Boundary terms in a cluster bound for the Hubbard model on the stub chain at n = 1

Spin-½ electrons move on an infinite one-dimensional lattice with sites A, B and C in each cell. Each cell's bonds, with the far end's cell offset in brackets, are of two types:
  α (backbone): A–B, B–A(1)
  β (stubs): A–C
Coordination numbers are 3 for A, 2 for B, and 1 for C.

  H = −Σ_bonds t T_ij + Σ_sites (U/2) q_i²,

with T_ij = Σ_σ (c†_iσ c_jσ + h.c.) and q_i = n_i − 1. Here t = 1 and U = 8. There is n = 1 electron per site, and e is the ground-state energy per site.

Take the cluster A0 B0 A1 B1 C1, with sites numbered 1 to 5 in that order. Sites are named by position, so B1 is site B of cell 1. Which equalities between the means of equivalent operators raise its lower bound on e most, starting from equal weights?

Bounds are rounded outwards (lower ones down, upper ones up). Gaps and percentages come from the printed numbers.

Averaging a ground state over the lattice's symmetries keeps its energy and gives equivalent terms equal means. So if a cluster operator h has the same total coefficient, for each type of term, as one cell of H, then 3e = ⟨h⟩, which is at least the lowest level λ of h over all sectors of particle number and Sᶻ. Particle–hole symmetry makes a chemical potential unnecessary. A cluster's means refer to the lowest state of h, or to a mixture if there are several. The cluster has the bonds α 12 23 34, β 35. Equal weights give
  h = −(2/3)(T_12 + T_23 + T_34) − T_35 + 2(q_1² + q_2² + q_3² + q_4²) + 4 q_5²,
and e ≥ −0.4336. The largest sector has 100 states. Some of the means that should agree are (uncertified)
  q_1² 0.083, q_3² 0.142;
  q_2² 0.111, q_4² 0.050;
  T_12 1.061, T_23 0.465, T_34 0.637.

Upper bounds come from trial states. Uncorrelated sites, filled at random so as to minimize just the on-site terms, have energy 0. A Hartree–Fock state (local spins up to 0.48, a net spin of 0.17 per site) gives e ≤ −0.2447. A matrix-product state of bond dimension 16 gives e ≤ −0.3066, with Sᶻ = 1/2 per cell. A gap is the distance from a lower bound to −0.3066, relative to the energy 0.3066 gained over the uncorrelated sites.

If operators F and G are equivalent in the lattice, a multiple of F − G may be added to h, and the best one forces ⟨F⟩ = ⟨G⟩. We write S_i for the spin at i, Y_ij = Σ_σ (c†_iσ c_jσ + h.c.)(n_i,−σ − n_j,−σ)² and S_ij = ½ c†_i σ c_j + h.c. (σ being the Pauli matrices). For the five types of operator whose means disagree most, among simple ones on up to three orbitals, imposing just the most violated relation gives
  Y_12 − Y_23, with mean 0.645: e ≥ −0.4138;
  T_12 − T_23, with mean 0.596: e ≥ −0.4161;
  S_2·S_3 − S_1·S_2, with mean 0.492: e ≥ −0.4025;
  q_3² T_12 − q_1² T_23, with mean 0.105: e ≥ −0.4109;
  S_4·S_5 − S_2·S_5, with mean 0.090: e ≥ −0.4302.
Each step below makes such trials and keeps the best, reoptimizing all coefficients. An arrow is a translation, and ~ another symmetry.
step | F | G | their sites | ⟨F⟩, ⟨G⟩ before | both after | lower bound | its rise as a share of the starting gap
1 | S_2·S_3 | S_1·S_2 | B0 A1 ~ A0 B0 | −0.139, −0.631 | −0.393 | −0.4025 | 24%
2 | q_3² T_12 | q_1² T_23 | A1 A0 B0 ~ A0 B0 A1 | 0.117, 0.035 | 0.046 | −0.3815 | 17%
3 | q_2² | q_4² | B0 → B1 | 0.102, 0.038 | 0.066 | −0.3716 | 7.8%
4 | q_3² | q_1² | A1 → A0 | 0.139, 0.035 | 0.105 | −0.3437 | 22%
5 | Y_12 | Y_23 | A0 B0 ~ B0 A1 | 0.784, 0.451 | 0.580 | −0.3291 | 11%
6 | q_4² S_3·S_5 | q_2² S_3·S_5 | B1 A1 C1 ~ B0 A1 C1 | 0.001, −0.015 | −0.012 | −0.3264 | 2.1%
7 | S_3·S_4 | S_2·S_3 | A1 B1 ~ B0 A1 | −0.314, −0.399 | −0.372 | −0.3246 | 1.4%
8 | T_34 | T_12 | A1 B1 → A0 B0 | 0.692, 0.628 | 0.651 | −0.3237 | 0.7%
9 | S_3·S_25 | S_3·S_45 | A1 B0 C1 ~ A1 B1 C1 | −0.065, −0.085 | −0.073 | −0.3234 | 0.2%

At step 4 the largest mismatch, 0.195 between T_34 and T_12, would have gained 0.0066, against 0.0279 for the one kept. Steps 1, 2, 5, 6, 7 and 9 bring in operators that h did not contain. Rounded to three decimals, the final certificate adds to h
  0.228(S_2·S_3 − S_1·S_2) + 0.022(q_3² T_12 − q_1² T_23) + 1.545(q_2² − q_4²) + 1.912(q_3² − q_1²) + 0.284(Y_12 − Y_23) + 0.553(q_4² S_3·S_5 − q_2² S_3·S_5) + 0.2(S_3·S_4 − S_2·S_3) + 0.083(T_34 − T_12) + 0.064(S_3·S_25 − S_3·S_45).
With 0, 1, 2, … electrons the lowest levels are about 12.00, 6.84, 2.64, −0.72, −0.970, −0.970, −0.970, −0.72, 2.64, 6.84, 12.00. The proved minimum gives e ≥ −0.9702/3 = −0.3234.

Optimizing the weights of H's terms imposes 4 relations and gives −0.3322. Whole families, with P_ij = c†_i↑ c†_i↓ c_j↓ c_j↑ + h.c., X_ij = Σ_σ (c†_iσ c_jσ + h.c.)(n_i,−σ − ½) and R_kij = c†_k↑ c†_k↓ (c_i↓ c_j↑ + c_j↓ c_i↑) + h.c., add to that:
family | more relations | lower bound | share of that gap closed
+ S_i·S_j | 3 | −0.3250 | 28%
+ P_ij | 3 | −0.3276 | 18%
+ q_i q_j | 3 | −0.3280 | 16%
+ q_k² S_i·S_j | 6 | −0.3288 | 13%
+ X_ij | 4 | −0.3296 | 10%
+ q_i² q_j² | 3 | −0.3296 | 10%
+ q_k² T_ij | 4 | −0.3312 | 3.9%
+ S_k·S_ij | 2 | −0.3315 | 2.7%
+ Y_ij | 2 | −0.3317 | 2.0%
+ R_kij | 2 | −0.3318 | 1.6%
+ q_k T_ij | 2 | −0.3320 | 0.8%
+ the families on up to two orbitals together | 18 | −0.3235 | 34%
+ the families on up to three orbitals together | 34 | −0.3227 | 37%
The first eight families' largest mismatches at the optimized weights are S_3·S_4 −0.297 against S_1·S_2 −0.474; P_34 0.040 against P_12 0.031; q_1 q_2 −0.031 against q_3 q_4 −0.040; q_4² S_3·S_5 0.0004 against q_2² S_3·S_5 −0.014; X_31 0.008 against X_13 −0.012; q_3² q_4² 0.041 against q_1² q_2² 0.034; q_2² T_35 0.039 against q_4² T_35 0.031; S_3·S_25 −0.075 against S_3·S_45 −0.095.
The last row took 0.7 s from a warm start, and the nine chosen relations reach 99.4% of its gain over their starting point.

The gap 0.0161 of the best bound splits among the terms of H by the difference of their uncertified means:
term | coefficient per site | mean in the bound | in the best trial state | part of the gap
q_i² on A | 4/3 | 0.1080 | 0.0990 | −0.0120
q_i² on B | 4/3 | 0.0802 | 0.0655 | −0.0196
q_i² on C | 4/3 | 0.0351 | 0.0402 | 0.0068
T_ij on α bonds | −2/3 | 0.6508 | 0.5448 | 0.0707
T_ij on β bonds | −1/3 | 0.5597 | 0.6492 | −0.0298

Result: −0.3227 ≤ e ≤ −0.3066, a gap of 5.3%. The lower bound comes from adding the families on up to three orbitals together, by a separate certificate that is not shown. The best mean-field energy found, −0.2447, is too high by 0.0619 to 0.0780.